Pairing of 84 active spin-½ atoms in shells of a 2:1 oblate trap: quasi-spin bounds

Above two frozen levels, the model keeps five levels at ε = 0, 1, 2, 3, 4 (in model units), with room for Ω = 4, 6, 9, 12, 16 time-reversed pairs. All 84 spin-½ atoms are paired (seniority 0). With p_j pairs in level j, and S₊ = Σ S_j₊ creating a pair in any state,
H = 2 p₂ + 4 p₃ + 6 p₄ + 8 p₅ − G S₊S₋, G = 0.2.
Bound the lowest energy E in this sector.

Bounds are rounded outwards (lower ones down, upper ones up), and the terms that go into them to the safe side. Gaps come from the printed numbers, unless stated otherwise.

The levels are quasi-spins 2, 3, 9/2, 6, 8, with S_j₊S_j₋ = p_j(Ω_j − p_j + 1). The Fermi sea p = (4, 6, 9, 12, 11) gives E ≤ 208 − 0.2·(4·1 + 6·1 + 9·1 + 12·1 + 11·6) = 188.6. The total quasi-spin is ≤ 47/2, so its Casimir gives S₊S₋ ≤ 42·6 = 252 and E ≥ 208 − 0.2·252 = 157.6. The state φ that attains 252 fills each level to 42/47, and has energy (42/47)·248 − 50.4 ≤ 171.22.

Schur complement. The state φ draws 42 of 47 places without replacement, so its energy variance is (42·5/46)·[1624/47 − (248/47)²] ≤ 30.636. Orthogonal to φ the quasi-spin is ≤ 45/2, so S₊S₋ ≤ 41·5 and H ≥ 208 − 0.2·205 = 167. With φ's energy rounded down, the lower root of (171.217 − E)(167 − E) = 30.636 gives E ≥ 163.18.

Hole pairs as bosons. The full levels have Σ 2ε_jΩ_j = 248, and S₊S₋ = S₋S₊ + 37. Since Ω_j − p_j ≥ S_j₋S_j₊/Ω_j, Cauchy–Schwarz shows that each of the 5 missing pairs takes away at most z, for any z > 8 with G Σ Ω_j/(z − 2ε_j) ≤ 1. At z = 15.285 that sum is 0.2·(4/15.285 + 6/13.285 + 9/11.285 + 12/9.285 + 16/7.285) < 1, so E ≥ 248 − 7.4 − 5·15.285 ≥ 164.17.

Two-level pieces. Write H as a sum of four pieces, each with one step of the spectrum and a share of G, so that E is at least the sum of their minima. With q pairs above level k, a piece is tridiagonal in q, for two quasi-spins that Perron–Frobenius makes maximal.
k | piece | quasi-spins | q | lowest ≥
1 | 2 q − 0.008 S₊S₋ | 2, 43/2 | 38 to 42 | 74.121
2 | 2 q − 0.04 S₊S₋ | 5, 37/2 | 32 to 37 | 55.040
3 | 2 q − 0.068 S₊S₋ | 19/2, 14 | 23 to 28 | 31.718
4 | 2 q − 0.084 S₊S₋ | 31/2, 8 | 11 to 16 | 6.286
Piece 1 has diagonal (74.144, 76.392, 78.672, 80.984, 83.328) and off-diagonal −0.008·(√780, √960, √738, √336). Shifted by −74.121, its pivots are 0.0230, 0.101, 3.94, 6.85, 9.2 > 0.
Piece 2 has diagonal (55.92, 58.68, 61.6, 64.68, 67.92, 71.32) and off-diagonal −0.04·(√1650, √2448, √2520, √2016, √1110). Shifted by −55.040, its pivots are 0.880, 0.640, 0.440, 0.476, 6.11, 16 > 0.
Piece 3 has diagonal (35.324, 37.392, 39.732, 42.344, 45.228, 48.384) and off-diagonal −0.068·(√2280, 60, √3978, √3456, √2100). Shifted by −31.718, its pivots are 3.61, 2.75, 1.96, 1.25, 0.709, 3.0 > 0.
Summing all four, E ≥ 167.16.

Barta. No off-diagonal element of H is positive, so E is at least the least local energy Hψ/ψ of any ψ > 0. With the amplitude Π x_j^p_j on each placement of the 42 pairs, Hψ/ψ = Σ 2ε_j p_j − G[42 + (Σ p_j/x_j)(Σ (Ω_j − p_j) x_j)]. For x = 1, 0.8689, 0.7381, 0.6073, 0.4765, the five lowest of the 125 fillings p and the highest are
(4, 6, 9, 12, 11): 208 − 0.2·(42 + 65.9434·2.3825) ≥ 168.177
(4, 6, 9, 7, 16): 218 − 0.2·(42 + 68.2034·3.0365) ≥ 168.180
(4, 6, 4, 12, 16): 228 − 0.2·(42 + 69.6624·3.6905) ≥ 168.182
(0, 5, 9, 12, 16): 246 − 0.2·(42 + 71.2857·4.8689) ≥ 168.183
(4, 1, 9, 12, 16): 238 − 0.2·(42 + 70.6822·4.3445) ≥ 168.184
(2, 6, 9, 12, 13): 224 − 0.2·(42 + 68.1407·3.4295) ≥ 168.862
So E ≥ 168.177.

The projected BCS state (S₁₊ + 0.86 S₂₊ + 0.73 S₃₊ + 0.6 S₄₊ + 0.47 S₅₊)⁴²|0⟩/42! has a squared norm of about 2.45×10⁻¹¹, the t⁴² coefficient of (1 + t)⁴ (1 + 0.7396 t)⁶ (1 + 0.5329 t)⁹ (1 + 0.36 t)¹² (1 + 0.2209 t)¹⁶. It has ⟨p⟩ ≈ 3.84, 5.68, 8.34, 10.7, 13.4 and, from unrounded values, Σ 2ε_j⟨p_j⟩ ≤ 216.35941 and ⟨S₊S₋⟩ ≥ 239.89844, so E ≤ 216.35941 − 0.2·239.89844 ≤ 168.3798. Barta's least and greatest local energies Hψ/ψ for a converged ψ > 0 (125 components, 20 ms) give 168.3791 ≤ E ≤ 168.3792, with ⟨p⟩ ≈ 3.84, 5.68, 8.34, 10.7, 13.4. That upper bound is a gain of 20.2208 on the sea, of which this projected state misses 0.0030%.

The column G = 0.2 gives the gap from each lower bound above to 168.3792, as a share of that gain. The other two use their own gains, and retuned, unrounded bounds.
method | G = 0.05 | G = 0.2 | G = 0.8 | time
Casimir | 326% | 53% | 12% | <1 ms
Schur | 321% | 26% | 0.39% | <1 ms
bosons | 67% | 21% | 12% | 0.1 s
two-level pieces | 47% | 6.0% | 0.42% | 80 ms
Barta | 12% | 1.0% | 0.062% | 0.1 s